Hydrogen in a lens-shaped cavity and an electric field

Hard paraboloids keep an electron to r + z < 2 and r − z < 6, with H = −½∇² − 1/r − 0.05z, in atomic units. Enclose E, the lowest level with L_z = 0, in the 3D continuum.

Bounds are rounded outwards (lower ones down, upper ones up), as are the least and greatest ratios before they are added. Gaps come from the printed numbers.

The cavity runs from z = −3 to 1, so the free atom gives E ≥ −0.5 − 0.05.

With ξ = r + z, η = r − z and ψ = f(ξ)g(η), r(H − ε)ψ/ψ = α(ξ) + β(η) − 1, where
  αf = −ξf″ − f′ + (−0.0125ξ² − ½εξ)f,
  βg = −ηg″ − g′ + (0.0125η² − ½εη)g.
For positive f and g that vanish at the wall, min α + min β ≥ 1 proves E ≥ ε, and max α + max β ≤ 1 proves E ≤ ε, since (H − ε)ψ/ψ then has one sign (Barta). Put ξ = 2t in f and η = 6t in g, with derivatives in t from now on. When a quotient's numerator and denominator are expanded in t^j(1 − t)^(n − j), it is a weighted mean of the ratios of their coefficients.

At ε = −0.02:
  αf = −½t f″ − 0.5f′ + (0.02t − 0.05t²)f, and a finite α needs f″(1) = −f′(1),
  f = (1 − t)(99 − 44t + 8t² − t³) = 99 − 143t + 52t² − 9t³ + t⁴,
  α = (71.5 − 30.52t + 2.17t² + 2.36t³ − 0.42t⁴ + 0.05t⁵)/(99 − 44t + 8t² − t³),
  with ratios 71.5/99 ≈ 0.7222, 326.98/451 ≈ 0.7250, 595.09/822 ≈ 0.7240, 540.75/749 ≈ 0.7220, 246.23/341 ≈ 0.7221, 45.14/62 ≈ 0.7281.
  6βg = −t g″ − g′ + (0.36t + 2.7t²)g, and a finite β needs g″(1) = −g′(1),
  g = (1 − t)(32 − 22t + 3t² + 4t³ − t⁴) = 32 − 54t + 25t² + t³ − 5t⁴ + t⁵,
  β = (54 − 34.48t + 23.48t² − 33.32t³ + 9.54t⁴ + 10.44t⁵ − 2.7t⁶)/[6(32 − 22t + 3t² + 4t³ − t⁴)],
  with ratios 54/192 ≈ 0.2813, 289.52/1020 ≈ 0.2838, 661.08/2238 ≈ 0.2954, 795.8/2616 ≈ 0.3042, 515.66/1734 ≈ 0.2974, 175.08/624 ≈ 0.2806, 26.96/96 ≈ 0.2808.
Since 0.721 + 0.280 > 1, E ≥ −0.02.

At ε = 0.02:
  αf = −½t f″ − 0.5f′ − (0.02t + 0.05t²)f,
  f = (1 − t)(16 − 7t + t²) = 16 − 23t + 8t² − t³,
  α = (11.5 − 4.82t − 0.66t² + 0.33t³ − 0.05t⁴)/(16 − 7t + t²),
  with ratios 11.5/16 ≈ 0.71875, 41.18/57 ≈ 0.72246, 53.88/76 ≈ 0.70895, 30.55/45 ≈ 0.67889, 6.3/10 ≈ 0.63000.
  6βg = −t g″ − g′ − (0.36t − 2.7t²)g,
  g = (1 − t)(38 − 25t + 6t² + t³) = 38 − 63t + 31t² − 5t³ − t⁴,
  β = (63 − 74.68t + 95.6t² − 69.66t³ + 15.84t⁴ + 2.7t⁵)/[6(38 − 25t + 6t² + t³)],
  with ratios 63/228 ≈ 0.27632, 240.32/990 ≈ 0.24275, 426.88/1716 ≈ 0.24876, 399.06/1494 ≈ 0.26711, 179.6/660 ≈ 0.27212, 32.8/120 ≈ 0.27333.
Since 0.7225 + 0.2764 < 1, E ≤ 0.02.

Polynomials fitted to flatten α and β do better, and are checked exactly. Numerical solutions guide the fits and each ε. The ranges are taken at ε ≈ E, and gaps are relative to the free level's binding 1/2. Degree 2 gave no enclosure.
degree | range of α | range of β | lower | upper | relative gap | seconds
3 | 0.020 | 0.024 | −0.033 | 0.040 | 0.15 | 0.2
4 | 0.0021 | 0.012 | −0.015 | 0.005 | 0.040 | 0.2
6 | 3.2e-6 | 1.6e-5 | −0.007846 | −0.007821 | 5.0e-5 | 0.2
8 | 4.5e-9 | 3.7e-6 | −0.0078354 | −0.0078307 | 9.4e-6 | 0.2
11 | 9.8e-14 | 1.9e-9 | −0.0078329536 | −0.0078329511 | 5.0e-9 | 0.2
α and β approach the separation constants 0.7206 and 0.2794 (uncertified).

Varying the coefficient of z:
coefficient of z | lower | upper
0.05 | −0.07810 | −0.07809
0 | −0.04199 | −0.04198
−0.05 | −0.00784 | −0.00783
−0.1 | 0.02446 | 0.02447
E is concave in that coefficient, so at −0.05 the chords give −0.684 ≤ ⟨z⟩ ≤ −0.645.